Raising a lower bound for paired electrons, a few operators at a time: 6 electrons in 5 orbitals of oxamide with its O6–C4–N5–H9 dihedral at 150°

Oxamide (C₂H₄N₂O₂, SMILES NC(=O)C(N)=O, with its heavy atoms numbered from the left), turned about its C4–N5 bond so that the dihedral O6–C4–N5–H9 is 150° (from 0°). Bond lengths in Å: N1–C2 1.34; C2–O3, C4–O6 1.21. We keep 6 electrons in 5 localized RHF/6-31G orbitals, and freeze the other 40. Filled in the mean field: 1 = π(C4–O6), 2 = π(C2–O3), 3 = p(N5). Empty: 4 = π*(C4–O6), 5 = π*(N1–C2–O3).

We keep only the states in which every orbital is empty or holds a pair (seniority zero), so that each orbital is a pseudospin. Let b_p remove the pair from orbital p, and n_p = b_p†b_p. Operators on different orbitals commute, b_p b_p = 0 and b_p b_p† = 1 − n_p. Then H = Σ ε_p n_p + Σ_(p<q) [V_pq n_p n_q + K_pq (b_p†b_q + b_q†b_p)], where ε is the energy of a pair, V the repulsion of two pairs and K the exchange integral. It is defined by these rounded values, in millihartree, and any others are zero.
ε1 = −3457, ε2 = −3198, ε3 = −3422, ε4 = −2913, ε5 = −2356
V12 = 728, V13 = 1051, V14 = 1695, V15 = 860, V23 = 807, V24 = 857, V25 = 1679, V34 = 1352, V35 = 824, V45 = 998
K12 = 1, K13 = 11, K14 = 141, K15 = 4, K23 = 1, K24 = 4, K25 = 137, K34 = 60, K35 = 2, K45 = 3

E₀ is the lowest energy of this H for 3 pairs. Leaving out states can only raise the energy, so a lower bound for this H is not one for the whole active space. ⟨H⟩ is linear in the moments, the expectation values of normal-ordered products. As H is real, we can take the state to be real, so that a product and its adjoint have the same moment. Minimizing ⟨H⟩ over all values of the moments that meet a chosen set of necessary conditions is a semidefinite program, and gives a lower bound (the moment or sum-of-squares hierarchy, or bootstrap).

The conditions that we impose are:
- Products of occupations have the moments of some probability distribution over determinants with 3 pairs. Any other moment has the box bounds ±0.5.
- The square O†O has ⟨O†O⟩ ≥ 0 for every real combination O of the operators in a chosen basis, so that their moment matrix ⟨A†B⟩ is positive semidefinite. The basis can hold products of b, b† and n on up to two orbitals. The matrix has a block for each change in the number of pairs: b (with nb), b† (with nb†), b†b (with 1, n and nn), bb and b†b†. A moment enters the program when it first appears in H or in a condition, so a larger basis can bring new unknowns. So we test a candidate on the known part of its matrix, leaving out the operators whose products with it are new moments.

This H is small enough to diagonalize, so we do that first. To make a trial state, we take the main kets of the exact lowest state, and optimize and round their amplitudes. This trial state, which we don't normalize, gives an upper bound. Its kets list the orbitals that hold a pair.
ψ = 50|1 2 3⟩ − 7|2 3 4⟩ − 7|1 3 5⟩ − 2|1 2 4⟩ + |3 4 5⟩
Its energy is U ≈ −7532.150, and its correlation energy, counted from its first ket, is 41. The orbitals hold 1.96, 1.96, 2.00, 0.04 and 0.04 electrons. By the gap we mean U minus the lower bound, and by a gain or loss a rise or fall of the lower bound. We also use E₀ to judge our progress and decide when to stop.

We start with an empty basis. The bound is then −7855.

At each step we look for single operators or small groups that would rule out the current minimizer, and shortlist them, mainly by cheap estimates that use ψ. We try each candidate by solving again, and keep the one that raises the bound most per operator. Those that we show or work through are picked afterwards: the winner, and a sample that favours large gains and violations. Choices are made before rounding, and ties or very near ties are broken arbitrarily. Gains, losses and computed bounds follow from the rounded gaps, so a very small gain or loss shows as zero. Moments, matrix entries, weights and other diagnostics are each rounded from unrounded values, so they can disagree in the last digits, or show as zero when small. Numbers are computed in floating point unless they are called proved. Proved bounds are rounded outwards, and the windows between them come from the printed numbers, as do percentages. By the minimizer we mean the optimal moments, taken near their analytic centre if they aren't unique.

The dual solution is a certificate: it writes ⟨H⟩ as the bound plus nonnegative terms, such as weighted squares. A term's slack is its value in ψ, so the slacks add up to the gap and show where the bound, or ψ, falls short. In a tight certificate, an operator's square can therefore have a large weight only if the operator nearly annihilates ψ. A certificate's split into squares isn't unique, so squares that we quote in different places can come from different splits. In tables, O combines the new operators, and perhaps some already in the basis, so that its square has a negative average at the minimizer.

Step 1. The gap is 323. We try 23 candidates, and show 7.
Terms with most slack, taking at most one from each block: 282(0.5 + ⟨b1†b4⟩) has 102; 274(0.5 + ⟨b2†b5⟩) has 99.
The off-diagonal moments that lower the minimizer's energy most, relative to ψ, are ⟨b1†b4⟩ = −0.5 (−0.14 in ψ; coefficient 282 in ⟨H⟩, counting every term with this moment), ⟨b2†b5⟩ = −0.5 (−0.14 in ψ; coefficient 274 in ⟨H⟩) and ⟨b3†b4⟩ = −0.5 (−0.04 in ψ; coefficient 120 in ⟨H⟩).
add | O | ⟨O†O⟩ | in ψ | gain
n1, b1†b4 | b1†b4 + 0.4 n1 | −0.24 | 0.066 | 121
b1, b3, b4 | b4 + 0.5 b1 + 0.5 b3 | −0.75 | 0.34 | 186
b1†, b2†, b3† | b1† + b2† + b3† | −3.0 | 0.05 | 13
b1†, b4† | b1† + 0.4 b4† | −0.24 | 0.066 | 121
b4†, n4b1† | n4b1† + 0.4 b4† | −0.24 | 0.066 | 121
b5†, n5b2† | n5b2† + 0.4 b5† | −0.24 | 0.066 | 119
n2b3†, n3b2† | n2b3† + n3b2† | −1.0 | 0.02 | 1
We keep b1, b3 and b4. The new certificate has b3 in the square of b4 + 0.14 b1 + 0.06 b3, with weight 994, and its cross terms with b3 supply all of the coefficient 120 of ⟨b3†b4⟩ in ⟨H⟩.

Step 2. The gap is 137.0. We try 22 candidates, and show 10.
Terms with most slack: 274(0.5 + ⟨b2†b5⟩) has 99.
(a) The minimizer has ⟨b2†b5⟩ = −0.5 (−0.14 in ψ; coefficient 274 in ⟨H⟩), ⟨n5⟩ = 0 and ⟨n2n5⟩ = 0. For O = b2†b5 + 0.4,
⟨O†O⟩ = [⟨n5⟩ − ⟨n2n5⟩] + 0.16 + 0.8⟨b2†b5⟩ = 0.00 + 0.16 − 0.40 = −0.24, against 0.069 in ψ.
Adding the constant and b2†b5 would constrain ⟨b2†b5⟩, whose box-bound term has slack 99. They gain 118.1.
(b) The minimizer has ⟨b4†b5⟩ = −0.5 (0.00 in ψ; coefficient 6 in ⟨H⟩), ⟨b2†b4⟩ = −0.5 (0.00 in ψ; coefficient 8 in ⟨H⟩), ⟨n2⟩ = 1 and ⟨n4⟩ = 0.01. For O = b4 + b5 + 0.6 b2,
⟨O†O⟩ = ⟨n4⟩ + ⟨n5⟩ + 0.36⟨n2⟩ + 2⟨b4†b5⟩ + 1.2⟨b2†b4⟩ + 1.2⟨b2†b5⟩ = 0.01 + 0.00 + 0.36 − 1.00 − 0.60 − 0.60 = −1.83, against 0.23 in ψ.
Adding b2 and b5 would constrain ⟨b2†b5⟩, ⟨b1†b5⟩, ⟨b2†b4⟩, ⟨b4†b5⟩ and 3 more, whose box-bound terms have slack 99 + 4 + 4 + 3 + 4 = 114. They gain 132.9, and separately they gain 4.8 and 9.0.
Gains from other candidates: n2 and b2†b5 → 118.4; b5†b2 and n5 → 118.4; b5 → 9.0; b2† and n2b3† → 1.0; b2† and n2b5† → 115.1; b3† and n3b2† → 1.0; b5† and n5b2† → 118.4; n2b5† and n5b2† → 118.4.
We keep b2 and b5. To see why b5 and b2 go together, note that b5|1 3 5⟩ = b2|1 2 3⟩. These kets have amplitudes −7 and 50 in ψ, so they cancel in b5 + 0.14 b2. Its square averages to 0.00003 in ψ, against 0.019 for b5 alone. The new certificate has b2 in the square of b5 + 0.14 b2 + 0.03 b4 + …, with weight 1009, and its cross terms with b2 supply all of the coefficient 274 of ⟨b2†b5⟩ in ⟨H⟩.

Step 3. The gap is 4.14. We try 24 candidates, and show 9.
Terms with most slack: 5.0(0.5 + ⟨b1†b3⟩) has 2.5; the square of b4 + 0.14 b1 + 0.06 b3 + 0.06 b5 + … with weight 991 has 0.7.
The minimizer has ⟨b1†b2⟩ = 0.5 (0.00 in ψ; coefficient 2 in ⟨H⟩), ⟨n1⟩ = 0.98, ⟨n2⟩ = 0.98 and ⟨n1n2⟩ = 0.97. For O = b2 − 0.9 n1b2 − 0.5 b1,
⟨O†O⟩ = ⟨n2⟩ + 0.81⟨n1n2⟩ + 0.25⟨n1⟩ − 1.8⟨n1n2⟩ − ⟨b1†b2⟩ = 0.98 + 0.79 + 0.25 − 1.75 − 0.50 = −0.23, against 0.27 in ψ.
Adding n1b2 would bring in the new moments ⟨n1b2†b3⟩, ⟨n1b2†b4⟩ and ⟨n1b2†b5⟩. It gains 0.04. The new minimizer satisfies this square mainly by moving ⟨b1†b2⟩ from 0.5 to 0.12.
Other candidates:
add | O | ⟨O†O⟩ | in ψ | gain
b3†b1, n3, n1n3 | b3†b1 + 0.8 n3 − 0.5 n1n3 | −0.70 | 0.11 | 2.48
n1b3 | b3 − 0.9 n1b3 + 0.5 b1 | −0.23 | 0.28 | 1.76
n2b1 | b1 − 0.9 n2b1 − 0.5 b2 | −0.23 | 0.27 | 0.04
n3b1 | b1 − 0.9 n3b1 + 0.4 b3 | −0.23 | 0.18 | 2.45
b1†, b3†, n3b1† | b3† + 0.7 b1† + 0.7 n3b1† | −1.4 | 0.05 | 2.48
b1†, n1b3† | b1† + n1b3† | −1.0 | 0.03 | 2.48
b1†, n1b3†, n3b1† | n1b3† + 0.7 b1† + 0.7 n3b1† | −1.4 | 0.05 | 2.48
n1b3†, n3b1† | n1b3† + n3b1† | −1.0 | 0.03 | 2.48
We keep n3b1. Note that n3b1|1 2 3⟩ = b1|1 2 3⟩. So this ket of ψ is annihilated by n3b1 − b1. Its square averages to 0.002 in ψ, against 1.0 for n3b1 alone. The new certificate has n3b1 in the square of b1 − n3b1 + …, with weight 213.

Step 4. The gap is 1.685. We try 23 candidates, and show 8.
Terms with most slack: the square of b4 + 0.46 b1 − 0.32 n3b1 + 0.06 b3 + … with weight 677 has 0.93; 1.0(0.5 + ⟨b2†b3⟩) has 0.51.
(a) The minimizer has ⟨b2†b3⟩ = −0.5 (0.00 in ψ; coefficient 2 in ⟨H⟩), ⟨n2⟩ = 0.98, ⟨n3⟩ = 1.00 and ⟨n2n3⟩ = 0.98. For O = b2 − 0.9 n3b2 + 0.4 b3,
⟨O†O⟩ = ⟨n2⟩ + 0.81⟨n2n3⟩ + 0.16⟨n3⟩ − 1.8⟨n2n3⟩ + 0.8⟨b2†b3⟩ = 0.98 + 0.79 + 0.16 − 1.76 − 0.40 = −0.23, against 0.17 in ψ.
Adding n3b2 would bring in the new moments ⟨n3b2†b4⟩ and ⟨n3b2†b5⟩. It gains 0.498.
(b) For O = b3† + n3b2†,
⟨O†O⟩ = [1 − ⟨n3⟩] + [⟨n3⟩ − ⟨n2n3⟩] + 2⟨b2†b3⟩ = 0.00 + 0.02 − 1.00 = −0.98, against 0.02 in ψ.
Adding b3† and n3b2† gains 0.510.
Gains from other candidates: the constant, n2 and b3†b2 → 0.510; b3†b2, n3 and n2n3 → 0.510; n2b3 → 0.393; b2† and b3† → 0.510; b2† and n2b3† → 0.510; n2b3† and n3b2† → 0.510.
We keep n3b2. Note that n3b2|1 2 3⟩ = b2|1 2 3⟩. So this ket of ψ is annihilated by n3b2 − b2. Its square averages to 0.002 in ψ, against 1.0 for n3b2 alone. The new certificate has n3b2 in the square of b2 − n3b2 + …, with weight 36.

If a square averages to −v at the minimizer, forcing it up to zero should raise the bound by about kv²/2, where k is its stiffness. A new operator often gains more than that, since it allows other squares too. One extra solve gives the stiffness of every square: 1/k = gᵀ(∇²Φ)⁻¹g, where g is the gradient of that average with respect to the independent moments, and Φ = −μ Σ log det is the interior-point solver's barrier, summed over the blocks and scalar inequalities, at the central path's point with μ = gap/200. These estimates can be a poor guide, so we leave them out at steps where box bounds account for much of the gap, and out of a step's table, or its set of worked examples, if that has an estimate far above the gap.

Step 5. The gap is 1.187. We try 24 candidates, and show 8.
Terms with most slack: the square of b4 + 0.41 b1 − 0.27 n3b1 + 0.06 b3 + … with weight 704 has 0.91.
The minimizer has ⟨n3n4⟩ = 0.0234 (0.019 in ψ), ⟨b3†b4⟩ = −0.058 (−0.038 in ψ; coefficient 120 in ⟨H⟩), ⟨n3⟩ = 1.00 and ⟨n4⟩ = 0.0236. For O = b4 − 0.9 n3b4 + 0.06 b3,
⟨O†O⟩ = ⟨n4⟩ + 0.81⟨n3n4⟩ + 0.0036⟨n3⟩ − 1.8⟨n3n4⟩ + 0.12⟨b3†b4⟩ = 0.0236 + 0.0190 + 0.0036 − 0.0421 − 0.0070 = −0.0029, against 0.00071 in ψ.
Adding n3b4 would bring in the new moment ⟨n3b4†b5⟩, and give the enlarged matrix the lowest eigenvalue −0.0020, whose eigenvector's square has stiffness 220000, which suggests a gain of 0.44. It gains 0.272.
Other candidates:
add | lowest eigenvector of the enlarged matrix | eigenvalue −v | eigenvector's square in ψ | k | kv²/2 | gain
n3, b3†b4 | b3†b4 + 0.06 n3 | −0.0032 | 0.00044 | 84000 | 0.43 | 0.272
n2b1 | 0.7 n2b1 − 0.4 b1 − 0.4 n3b1 + 0.2 b2 + … | −0.16 | 0.19 | 2.2 | 0.028 | 0.040
b1†, n1b2† | 0.7 n1b2† − 0.7 b1† | −0.48 | 0.019 | 1.1 | 0.13 | 0.051
b2†, n2b1† | 0.7 b2† − 0.7 n2b1† | −0.48 | 0.019 | 1.1 | 0.13 | 0.051
b3†, b4†, n3b1† | 0.8 b3† + 0.6 n3b1† + 0.1 b4† | −0.022 | 0.0002 | 530 | 0.13 | 0.692
b3†, n3b4† | b3† + 0.06 n3b4† | −0.0033 | 0.00043 | 80000 | 0.44 | 0.278
n1b2†, n2b1† | 0.7 n1b2† − 0.7 n2b1† | −0.48 | 0.019 | 1.1 | 0.13 | 0.051
We keep n3b4. Note that n3b4|2 3 4⟩ = n3b1|1 2 3⟩. These kets have amplitudes −7 and 50 in ψ, so they cancel in n3b4 + 0.14 n3b1. Its square averages to less than 0.00001 in ψ, against 0.019 for n3b4 alone. The new certificate has n3b4 in the square of n3b4 − 0.53 b4 + 0.13 n3b1 − 0.07 b1 + …, with weight 2118.

Step 6. The gap is 0.915. We try 23 candidates, and show 8.
The minimizer has ⟨b1†b3⟩ = −0.047 (0.01 in ψ; coefficient 22 in ⟨H⟩), ⟨n1⟩ = 0.980, ⟨n3⟩ = 1.00 and ⟨n1n3⟩ = 0.978. For O = n1b3† + 0.8 n3b1†,
⟨O†O⟩ = [⟨n1⟩ − ⟨n1n3⟩] + 0.64[⟨n3⟩ − ⟨n1n3⟩] + 1.6⟨b1†b3⟩ = 0.002 + 0.014 − 0.075 = −0.059, against 0.022 in ψ.
Adding n1b3† and n3b1† would give eigenvalue −0.037 and stiffness 2800, so we expect 1.9, except that a gain can't exceed the gap. They gain 0.306.
Other candidates:
add | eigenvector | −v | in ψ | k | kv²/2 | gain
b1†b3, b2†b3 | 0.7 b2†b3 − 0.7 b1†b3 | −0.48 | 0.019 | 1.3 | 0.15 | 0.051
n1b3 | 0.6 b1 − 0.5 n3b1 + 0.5 b3 − 0.4 n1b3 + … | −0.019 | 0.0075 | 11000 | 2.0 | 0.306
n2b4 | 0.7 n2b4 − 0.5 b4 − 0.4 n3b4 − 0.2 n3b2 + … | −0.0041 | 0.0055 | 3700 | 0.031 | 0.072
b1†, n1b2† | 0.7 n1b2† − 0.7 b1† | −0.48 | 0.019 | 1.3 | 0.15 | 0.051
b3†, n1b3†, n3b1† | 0.7 n3b1† + 0.5 b3† + 0.5 n1b3† | −0.055 | 0.018 | 1400 | 2.1 | 0.306
n1b2†, n2b1† | 0.7 n1b2† − 0.7 n2b1† | −0.48 | 0.019 | 1.3 | 0.15 | 0.051
b1†b3†, b3†b4† | 0.7 b1†b3† − 0.7 b3†b4† | −0.0022 | 0 | 320000 | 0.77 | 0.303
We keep n1b3. Note that n1b3|1 2 3⟩ = b3|1 2 3⟩. So this ket of ψ is annihilated by n1b3 − b3. Its square averages to 0.019 in ψ, against 1.0 for n1b3 alone. The new certificate has n1b3 in the square of b1 − n3b1 + 0.35 b3 − 0.35 n1b3, with weight 11.

Step 7. The gap is 0.609. We try 23 candidates, and show 7.
Terms with most slack: the square of n3b4 − b4 − 0.15 b1 + 0.15 n3b1 + … with weight 998 has 0.41.
The minimizer has ⟨n3b1†b5⟩ = −0.071 (0.00 in ψ; coefficient 0 in ⟨H⟩), ⟨n5⟩ = 0.0185, ⟨n1n3⟩ = 0.98 and ⟨n1n5⟩ = 0.0185. For O = b5 − 0.9 n1b5 + 0.1 n3b1,
⟨O†O⟩ = ⟨n5⟩ + 0.81⟨n1n5⟩ + 0.01⟨n1n3⟩ − 1.8⟨n1n5⟩ + 0.2⟨n3b1†b5⟩ = 0.0185 + 0.0150 + 0.0098 − 0.0333 − 0.0142 = −0.0042, against 0.010 in ψ.
Adding n1b5 would bring in 4 new moments, and give eigenvalue −0.0028 and stiffness 13000, so we expect 0.051. It gains 0.038.
Other candidates:
add | eigenvector | −v | in ψ | k | kv²/2 | gain
b1†b3, b2†b3 | 0.7 b2†b3 − 0.7 b1†b3 | −0.48 | 0.019 | 2.0 | 0.23 | 0.051
n2b3 | 0.6 b2 − 0.5 n3b2 − 0.5 n2b3 + 0.3 b3 + … | −0.022 | 0.0065 | 1100 | 0.27 | 0.046
n2b4 | 0.7 n2b4 − 0.5 b4 − 0.4 n3b4 − 0.2 n3b2 + … | −0.0042 | 0.0056 | 5300 | 0.047 | 0.069
b1†, n1b2† | 0.7 n1b2† − 0.7 b1† | −0.48 | 0.019 | 2.0 | 0.23 | 0.051
b3†, n3b2†, n3b5† | 0.7 n3b2† + 0.7 b3† + 0.09 n3b5† | −0.047 | 0.0008 | 380 | 0.42 | 0.054
n1b2†, n2b1† | 0.7 n1b2† − 0.7 n2b1† | −0.48 | 0.019 | 2.0 | 0.23 | 0.051
We keep n2b4. The new certificate has n2b4 in the square of b4 − 0.72 n2b4 + 0.55 n3b2 − 0.52 b2 + …, with weight 19.

Step 8. The gap is 0.540. We try 23 candidates, and show 8.
The minimizer has ⟨b1†b2⟩ = 0.27 (0.00 in ψ; coefficient 2 in ⟨H⟩), ⟨n1⟩ = 0.98 and ⟨n1n2⟩ = 0.96. For O = b1† − n1b2†,
⟨O†O⟩ = [1 − ⟨n1⟩] + [⟨n1⟩ − ⟨n1n2⟩] − 2⟨b1†b2⟩ = 0.02 + 0.02 − 0.54 = −0.50, against 0.038 in ψ.
Adding b1† and n1b2† would give eigenvalue −0.25 and stiffness 0.48, so we expect 0.015. They gain 0.012.
Other candidates:
add | eigenvector | −v | in ψ | k | kv²/2 | gain
n2b1 | 0.7 n2b1 − 0.4 b1 − 0.4 n3b1 − 0.2 n3b4 + … | −0.041 | 0.053 | 3.6 | 0.003 | 0.025
n2b3 | 0.6 b2 − 0.6 n3b2 − 0.5 n2b3 + 0.4 b3 + … | −0.011 | 0.0049 | 390 | 0.024 | 0.019
b1†, b2† | 0.7 b2† − 0.7 b1† | −0.25 | 0.019 | 0.48 | 0.015 | 0.011
b2†, n2b3† | 0.8 n2b3† + 0.6 b2† | −0.022 | 0.0082 | 120 | 0.029 | 0.018
b3†, n3b2†, n3b5† | 0.7 n3b2† + 0.7 b3† + 0.09 n3b5† | −0.029 | 0.0008 | 120 | 0.050 | 0.025
n1b2†, n2b1† | 0.7 n1b2† − 0.7 n2b1† | −0.25 | 0.019 | 0.47 | 0.015 | 0.012
n2b3†, n3b2† | 0.8 n2b3† + 0.6 n3b2† | −0.022 | 0.0082 | 120 | 0.029 | 0.018
We keep n2b1. The new certificate has n2b1 in the square of n2b4 − 0.34 n3b4 − 0.18 b4 + 0.15 n2b1 + …, with weight 96.

Step 9. The gap is 0.515. We try 24 candidates, and show 9.
(a) The minimizer has ⟨b1†b5⟩ = −0.020 (0.000 in ψ; coefficient 8 in ⟨H⟩), ⟨n1⟩ = 0.980, ⟨n2⟩ = 0.982, ⟨n5⟩ = 0.018, ⟨n1n2⟩ = 0.962, ⟨n2n5⟩ = 0 and ⟨n2b1†b5⟩ = −0.003. For O = b1†b2† + b2†b5†,
⟨O†O⟩ = [1 − ⟨n1⟩ − ⟨n2⟩ + ⟨n1n2⟩] + [1 − ⟨n2⟩ − ⟨n5⟩ + ⟨n2n5⟩] + 2[⟨b1†b5⟩ − ⟨n2b1†b5⟩] = 0.000 + 0.000 − 0.034 = −0.034, against 0.0004 in ψ.
Adding b1†b2† and b2†b5† would give eigenvalue −0.016 and stiffness 180, so we expect 0.023. They gain 0.009. The new minimizer satisfies this square mainly by moving ⟨b1†b5⟩ from −0.020 to −0.003.
(b) The minimizer has ⟨b1†b3⟩ = −0.007 (0.005 in ψ; coefficient 22 in ⟨H⟩), ⟨n4⟩ = 0.02, ⟨n1n3⟩ = 0.978, ⟨b1†b4⟩ = −0.139 and ⟨n1b3†b4⟩ = −0.049. For O = b1† + n1b3† + 0.2 b4†,
⟨O†O⟩ = [1 − ⟨n1⟩] + [⟨n1⟩ − ⟨n1n3⟩] + 0.04[1 − ⟨n4⟩] + 2⟨b1†b3⟩ + 0.4⟨b1†b4⟩ + 0.4⟨n1b3†b4⟩ = 0.020 + 0.002 + 0.039 − 0.014 − 0.056 − 0.020 = −0.029, against 0.0004 in ψ.
Adding b1†, b4† and n1b3† would give eigenvalue −0.014 and stiffness 12000, so we expect 1.2, except that a gain can't exceed the gap. They gain 0.163.
(c) The minimizer has ⟨n3⟩ = 0.998, ⟨n1n4⟩ = 0.00 and ⟨n3b1†b4⟩ = −0.139. For O = n1b3† + n3b1† + 0.2 n1b4†,
⟨O†O⟩ = [⟨n1⟩ − ⟨n1n3⟩] + [⟨n3⟩ − ⟨n1n3⟩] + 0.04[⟨n1⟩ − ⟨n1n4⟩] + 2⟨b1†b3⟩ + 0.4⟨n1b3†b4⟩ + 0.4⟨n3b1†b4⟩ = 0.002 + 0.020 + 0.039 − 0.014 − 0.020 − 0.056 = −0.029, against 0.0004 in ψ.
Adding n1b3†, n3b1† and n1b4† would give eigenvalue −0.014 and stiffness 12000, so we expect 1.2, except that a gain can't exceed the gap. They gain 0.108.
Gains from other candidates: b1†b2, b3†b2 and b4†b2 → 0.054; n1b2 → 0.009; n1b5 → 0.008; b2† and n2b1† → 0.007; b3†, n3b1† and n1b4† → 0.108; n1b2† and n2b1† → 0.007.
We keep b1†, b4† and n1b3†. The new certificate has b4† in the square of b1† + 0.15 b4† + 0.1 n1b3†, with weight 472, and its cross terms with b4† supply 139 of the coefficient 282 of ⟨b1†b4⟩ in ⟨H⟩.

Step 10. The gap is 0.352. We try 30 candidates, and show 10.
Slack in each block or other part of the certificate, leaving out any that rounds to zero: b 0.347, b† 0.005.
add | eigenvector | −v | in ψ | k | kv²/2 | gain
b1†b3, b2†b3 | 0.7 b2†b3 − 0.7 b1†b3 | −0.10 | 0.019 | 3.6 | 0.018 | 0.007
n2b3 | 0.7 b4 + 0.6 n2b4 + 0.2 n3b1 + 0.09 n2b3 + … | −0.000055 | 0.00047 | 230000 | <0.001 | 0.001
n4b1 | 0.5 n2b4 + 0.5 b1 − 0.4 n4b1 + 0.4 b4 + … | −0.00038 | 0.00010 | 1300000 | 0.094 | 0.127
n4b3 | 0.5 n2b4 + 0.5 b4 + 0.4 b3 − 0.4 n4b3 + … | −0.0012 | 0.00023 | 94000 | 0.068 | 0.127
b2† | 0.7 b1† − 0.7 b2† + 0.08 b4† − 0.03 n1b3† | −0.11 | 0.009 | 3.8 | 0.023 | 0.009
b3† | 0.7 b3† + 0.6 b1† + 0.2 n1b3† + 0.1 b4† | −0.00023 | 0.00013 | 6000000 | 0.16 | 0.121
b3†, n1b4† | 0.7 b3† + 0.5 b4† − 0.5 n1b4† + 0.07 b1† + … | −0.0010 | 0.00006 | 250000 | 0.13 | 0.127
n3b2† | 0.7 b1† − 0.7 n3b2† + 0.08 b4† − 0.03 n1b3† | −0.11 | 0.009 | 3.7 | 0.022 | 0.009
n3b4† | 0.7 b1† + 0.6 b4† − 0.5 n3b4† + … | −0.00032 | 0.000001 | 2100000 | 0.11 | 0.125
b1†b3†, b3†b4† | 0.7 b3†b4† + 0.7 b1†b3† | −0.00046 | 0 | 1200000 | 0.13 | 0.127
We keep n4b1.

With 15 operators added, the bound is −7532.375 and the gap is 0.225. We stop here, because little is left to gain in this way.

Gains from completing one block: b†b → 0.044; b → 0.043; b† → 0.044; bb → 0.012; b†b† → 0.043.
Putting every allowed operator into the basis would leave a gap of 0.181.

To see which of the first 9 choices still matter, we take each out of the final basis in turn:
operators | gain when added | loss if removed now
b1, b3, b4 | 186 | 76.0
b2, b5 | 132.9 | 133.4
n3b1 | 2.45 | 0.126
n3b2 | 0.498 | 0.546
n3b4 | 0.272 | 0.019
n1b3 | 0.306 | 0.289
n2b4 | 0.069 | 0.043
n2b1 | 0.025 | 0.011
b1†, b4†, n1b3† | 0.163 | 0.288

A cheaper search takes the candidate with the highest score per operator at each step, without trying the others. Let −v be the lowest eigenvalue that the candidate's block would have at the minimizer, and s the average in ψ of that eigenvector's square. From the same start, each score picks up to 14 operators, and stops sooner if it finds no candidate that fits. These are its picks, and the gap after each:
By the violation v: b1†, b2† and b3† → 310; b4† → 127.6; b5† → 2.029; n4b5† and n5b4† → 0.278; b5†b2, b5†b4 and n5 → 0.206; n4b2† → 0.202; b2†b4 → 0.201; n5b3† → 0.197; n2n5 → 0.195.
By the relative violation v/(v + s): b2† and b3† → 322; b1† → 310; n1b4† → 188.9; n3b4† → 131.6; b4† → 127.6; n2b5† → 9.71; n3b5† → 7.80; n4b5† → 4.88; b5† → 0.710; n4b2† → 0.704; n5b4† → 0.269; n2b4† → 0.202; n5b1† → 0.201.
By their product v²/(v + s): b1†, b2† and b3† → 310; b4† and b5† → 2.029; n4b5† and n5b4† → 0.278; b5†b2, b5†b4 and n5 → 0.206; n4b2† → 0.202; b2†b4 → 0.201; n5b3† → 0.197; n2n5 → 0.195.
The search above left 0.352 after 14 operators.

For a proof in whole numbers, we take the conditions that we chose, and leave out operators or split blocks wherever that loses little. We then search for whole numbers near their sum-of-squares certificate for 10⟨H⟩, by lattice reduction and simulated annealing. Each Gram matrix Z below is given by its lower triangle. It is positive semidefinite, since in Gaussian elimination every pivot is positive, and so Σ Z_AB ⟨A†B⟩ ≥ 0.

n3b4: 17126
b5: 0 10068
b4: −9365 30 9667
n3b1: 2121 0 −1196 4272
b1: −925 40 1174 −4092 4105
n4b1: 2743 0 −2665 2694 −2648 2619
n2b4: 484 0 −787 43 −11 4 860
b2: 0 1370 40 17 10 0 104 236
b3: −669 20 600 482 −491 0 0 10 174
n1b3: 247 0 −168 −536 547 −127 0 0 −145 137
n3b2: 43 0 −43 −16 −1 0 −114 −50 −8 0 51
n2b1: −43 0 −43 −43 20 −35 54 0 0 0 −1 19
Pivots: 17126, 10068, 4546, 4009, 21, 508, 486, 30, 1.5, 0.06, 0.18, 0.05

n1b3†: 1820
b1†: 601 1477
b4†: 168 236 41
Pivots: 1820, 1279, 0.003

Subtract the averages of all these from 10⟨H⟩. For example, these coefficients of 10⟨H⟩ split as follows:
⟨b1†b2⟩: 20 = 20 (b)
⟨b1†b3⟩: 220 = −982 (b) + 1202 (b†)
⟨b1†b4⟩: 2820 = 2348 (b) + 472 (b†)
⟨b2†b5⟩: 2740 = 2740 (b)
⟨b3†b4⟩: 1200 = 1200 (b)
The part of the remainder that has only occupations is −1518 − 39018⟨n1⟩ − 32216⟨n2⟩ − 34394⟨n3⟩ − 38756⟨n4⟩ − 33628⟨n5⟩ + 7221⟨n1n2⟩ + 16395⟨n1n3⟩ + 19627⟨n1n4⟩ + 8600⟨n1n5⟩ + 8119⟨n2n3⟩ + 9284⟨n2n4⟩ + 16790⟨n2n5⟩ + 15124⟨n3n4⟩ + 8240⟨n3n5⟩ + 9980⟨n4n5⟩ + 86⟨n1n2n3⟩ + 70⟨n1n2n4⟩ − 5388⟨n1n3n4⟩ − 968⟨n2n3n4⟩.
Its lowest values on determinants are −75325 on n1n2n3, −75325 on n2n3n4, −75323 on n1n3n5, −75306 on n1n2n4, −74952 on n3n4n5 and −74713 on n1n4n5.
Every other moment cancels.
So E₀ ≥ −75325/10. The computed bound was −7532.375, so this shorter proof gives up 0.125.

With the trial state, we have proved −7532.500 ≤ E₀ ≤ −7532.149, a window of 0.351, or 0.86% of ψ's correlation energy. Our earlier diagonalization gave E₀ ≈ −7532.330, so the lower bound is off by 0.170 and the upper by 0.181.